Second-order bounds on the dipole moment μ_z of nitric oxide

Nitric oxide, NO, has a bond of 1.14 Å, with z pointing from N to O. Ĥ is the Coulomb Hamiltonian of 11 electrons (4 more are frozen) in 8 orbitals: 3σ² 4σ² 1π⁴ 5σ² 2π¹ of Hartree–Fock (ROHF) in cc-pVTZ, and the 2 virtual combinations closest to the STO-3G space. Its rounded integrals define a finite-basis problem, not the continuum one. Energies are in Eh, with totals counted from E(ROHF) = −129.291 Eh. The spin-averaged Fock levels are 3σ −1.604 (61% on O), 4σ −0.923 (62% on O), 1π −0.698/−0.655, 5σ −0.680 (68% on N), 2π −0.115/0.177 and 6σ 0.867 (55% on N). Percentages are uncertified weights of orbitals on atoms and, below, of vectors in excitations i → a of the ROHF determinant (only the largest are listed).

ψ is the lowest of 252 ²B₁ states (in C₂v), and A is the dipole moment μ_z, Σqz over all charges q, about the centre of nuclear charge (in D). Operators are projected on these states. Enclose ⟨A⟩ in ψ with a width quadratic in the error of the trial states φ: configuration interaction truncated by excitation rank. A sharp floor under the second level may be used. Bounds are rounded outwards. Widths are taken from the printed bounds; other table entries, intermediate steps and diagnostics use unrounded values.

As exceptions, shares of the width and ratios quoted in the text come from the printed numbers. The bound s on the sine of φ's angle to ψ is rounded up.

The one-electron matrix of A has the rounded eigenvalues −4.23, −2.54, −2.46, −1.31, 1.66, 2.82, 3.04, 4.88, and the frozen electrons add 0.73. Filling the unrounded ones from either end with 6 up spins and 5 down spins gives A₋ = −14.3 ≤ A ≤ A₊ = 20.5. The second ²B₁ level (95% 1π → 2π), rounded down, is β = 0.209. A verified Cholesky factorization of Ĥ − β plus a rank-one term proves that only ψ lies below it (this step needs the whole matrix, and is not timed below). Let E and a be the means in φ, r = (Ĥ − E)φ, σ = ‖r‖ and f = (A − a)φ. By Temple and Eckart, the sine of φ's angle to ψ is at most s = σ/√(σ² + (β − E)²).

For x ⊥ φ, subtracting [Ĥ, |x⟩⟨φ| − |φ⟩⟨x|] from A leaves ⟨A⟩ unchanged since ψ is an eigenstate (the hypervirial theorem). In φ, the mean becomes a′ = a − 2⟨r, x⟩ and the spread ρ = ‖f − Kx‖, where K is Ĥ − E projected off φ. Splitting ψ along and across φ then puts ⟨A⟩ between a′ ∓ 2sρ + s²(A∓ − a′ ∓ 2σ‖x‖), and solving Kx ≈ f removes the term linear in s.

CISDTQ has E = −0.1089 and σ = 0.02708, so s = 0.02708/√(0.02708² + 0.3179²) ≈ 0.0849. It has a = 0.114, ‖f‖ = 4.132 and ⟨r, f⟩ = 0.00356. On f, K has mean 1.0677 and root mean square 1.1399, so the best multiple is x = (1.0677/1.1399²) f = 0.822 f, with ρ = 4.132×√(1 − (1.0677/1.1399)²) ≈ 1.45. With x minimizing ρ among m vectors f, Kf, …:
m | ms | ρ | ‖x‖ | a′ | 2sρ | lower | upper
0 | – | 4.13 | 0 | 0.114 | 0.701 | −0.7 | 1.0
1 | 0.3 | 1.45 | 3.40 | 0.108 | 0.245 | −0.25 | 0.51
2 | 0.9 | 0.817 | 4.16 | 0.111 | 0.139 | −0.14 | 0.40
4 | 1 | 0.310 | 4.75 | 0.107 | 0.0526 | −0.06 | 0.31
8 | 2 | 0.0584 | 4.93 | 0.108 | 0.00991 | −0.01 | 0.27
16 | 3 | 0.000846 | 4.95 | 0.108 | 0.000143 | 0.00 | 0.26

At m = 8 the bounds are 0.108 − 0.00991 − 0.00720×(14.41 + 0.27) and 0.108 + 0.00991 + 0.00720×(20.39 + 0.27). The two terms in ρ are then 7.1% of the width, against 82% at m = 0. The last x is 81% 1π → 2π and 7.4% 5σ → 6σ, and its largest contributions to a′ − a are −0.0026 (1π³ 5σ² → 2π³ 6σ²), −0.0020 (3σ 1π³ 5σ → 2π³ 6σ²) and −0.00071 (3σ² 1π³ → 2π³ 6σ²).

Diagonalization gives 0.11, from which these errors are counted. Each row uses the first m within 15% of its best width (before clipping to A's range), and the last column divides its width by 0.368, the distance from ROHF's −0.260 to the uncertified true 0.108 (A₋ or A₊ marks a bound no better than that):
φ | dimension | σ | s | error of a | of the last a′ | width at m = 0 | m used | lower | upper | relative width
ROHF | 1 | 0.479 | 0.917 | −0.37 | 0.15 | 35 | 1 | A₋ | A₊ | 95
CIS | 10 | 0.477 | 0.915 | −0.37 | 0.15 | 35 | 1 | A₋ | A₊ | 95
CISD | 57 | 0.147 | 0.426 | 0.093 | −0.011 | 15 | 4 | −3.2 | 4.5 | 21
CISDT | 152 | 0.111 | 0.332 | −0.056 | −0.0014 | 9.5 | 4 | −1.9 | 2.8 | 13
CISDTQ | 234 | 0.0271 | 0.0849 | 0.0051 | −0.00025 | 1.7 | 8 | −0.01 | 0.27 | 0.76

From CIS to CISDTQ, s falls 11-fold, the plain width 21-fold and the corrected one 120-fold. The ROHF value, −0.2603, is first excluded by CISDTQ, and that proves that correlation in this space raises ⟨A⟩ by 0.26 to 0.53 D. Of the uncertified shift, 0.368, changes of occupation (chiefly 4σ −0.009, 1π −0.090, 5σ −0.018, 2π +0.099 and 6σ +0.026) supply 0.179. The other 0.189 is off-diagonal, A_pq times the density matrix, with its largest terms from 1π–2π (2×2.45×0.0349 ≈ 0.17), 1π–2π (2×2.49×0.0301 ≈ 0.15) and 5σ–6σ (2×2.05×(−0.0271) ≈ −0.11).

Changing N–O from 1.14 Å, with new orbitals, CISDTQ gives:
N–O | ROHF | range | s | m | ρ | a′ | lower | upper
1.00 Å | 0.29 | [−12.7, 19] | 0.036 | 8 | 0.037 | 0.502 | 0.482 | 0.528
1.30 Å | −0.9 | [−15.9, 22.4] | 0.20 | 8 | 0.069 | −0.3 | −1.0 | 0.6
1.50 Å | −1.53 | [−17.9, 25.1] | 0.37 | 4 | 0.47 | −0.7 | −3.5 | 3.2
1.80 Å | −2.09 | [−20.9, 29.5] | 0.28 | 4 | 0.40 | −0.6 | −2.5 | 1.9